An electron in a nanocrystal of cubic symmetry with 18 facets

In nm, the crystal is cut out by x ≤ 3 and x + y ≤ 4, with their images under every permutation and sign change of x, y and z. Bound the lowest eigenvalue λ of the continuum −∇² with hard walls, and the confinement energy 38.1λ/m meV for an effective mass of m = 0.2 electron masses.

Bounds are rounded outwards (lower ones down, upper ones up). Gaps, percentages and energies in meV come from the printed bounds.

facet | copies | corners | area | distance from (0, 0, 0) | copies×area/distance
x = 3 | 6 | (3, −1, −1), (3, 1, −1), (3, 1, 1), (3, −1, 1) | 4 | 3 | 8
x + y = 4 | 12 | (3, 1, −1), (2, 2, −2), (1, 3, −1), (1, 3, 1), (2, 2, 2), (3, 1, 1) | 6√2 | 2√2 | 36

The volume is 24 + 96 = 120, and a ball of that volume has a lower level (Faber–Krahn), so λ ≥ 1.054. A trial state that is constant on scaled copies of the surface gives λ ≤ π²Σ(area/distance)/(3×volume) ≈ π²×44.000/(3×120.00), at most 1.207.

The section at height z or −z has the area S = 28 for 0 ≤ z ≤ 1, 32 − 4z² for 1 ≤ z ≤ 2 and 64 − 32z + 4z² for 2 ≤ z ≤ 3. By Faber–Krahn in the plane it costs at least V = (2.4048255…)²π/S, so the lowest level of −f″ + Vf is a lower bound. With each slab's least V, integrate −f″ + Vf = 0.985f downwards from f(3) = 0:

down to z | largest S | V ≥ | −f′/f
2.8 | 5.760 | 3.15 | 5.14
2.6 | 7.840 | 2.31 | 2.69
2.4 | 10.24 | 1.77 | 1.86
2.2 | 12.96 | 1.40 | 1.42
2 | 16.00 | 1.13 | 1.13
1.8 | 19.04 | 0.954 | 0.914
1.6 | 21.76 | 0.834 | 0.747
1.4 | 24.16 | 0.752 | 0.609
1.2 | 26.24 | 0.692 | 0.490
1 | 28.00 | 0.648 | 0.385
0.8 | 28.00 | 0.648 | 0.294
0.6 | 28.00 | 0.648 | 0.214
0.4 | 28.00 | 0.648 | 0.140
0.2 | 28.00 | 0.648 | 0.070
0 | 28.00 | 0.648 | 0.0027

With no node and f still growing at the middle, λ ≥ 0.985. Among states even under x → −x, y → −y and z → −z, Liu's Crouzeix–Raviart bound (10550 faces) puts the first two levels above 1.03 and 3.1. Given the second, Lehmann–Goerisch turns each Ritz upper bound into a lower one, here with polynomials on 111 tetrahedra:

degree | functions | lower | upper | gap/upper | time
2 | 151 | 1.076 | 1.098 | 2.0% | 20 ms
3 | 504 | 1.08368 | 1.08454 | 0.079% | 60 ms
4 | 1190 | 1.08395 | 1.08416 | 0.019% | 0.1 s
6 | 4005 | 1.084032 | 1.084061 | 0.0027% | 0.9 s

With 1.084032 ≤ λ ≤ 1.084061, the energy is 206.508 to 206.514 meV, of which Faber–Krahn proves 97% and the slices 91%. The lowest level that is odd under x → −x lies in [2.21303, 2.21363], by the same method, so it is 215.06 to 215.19 meV higher.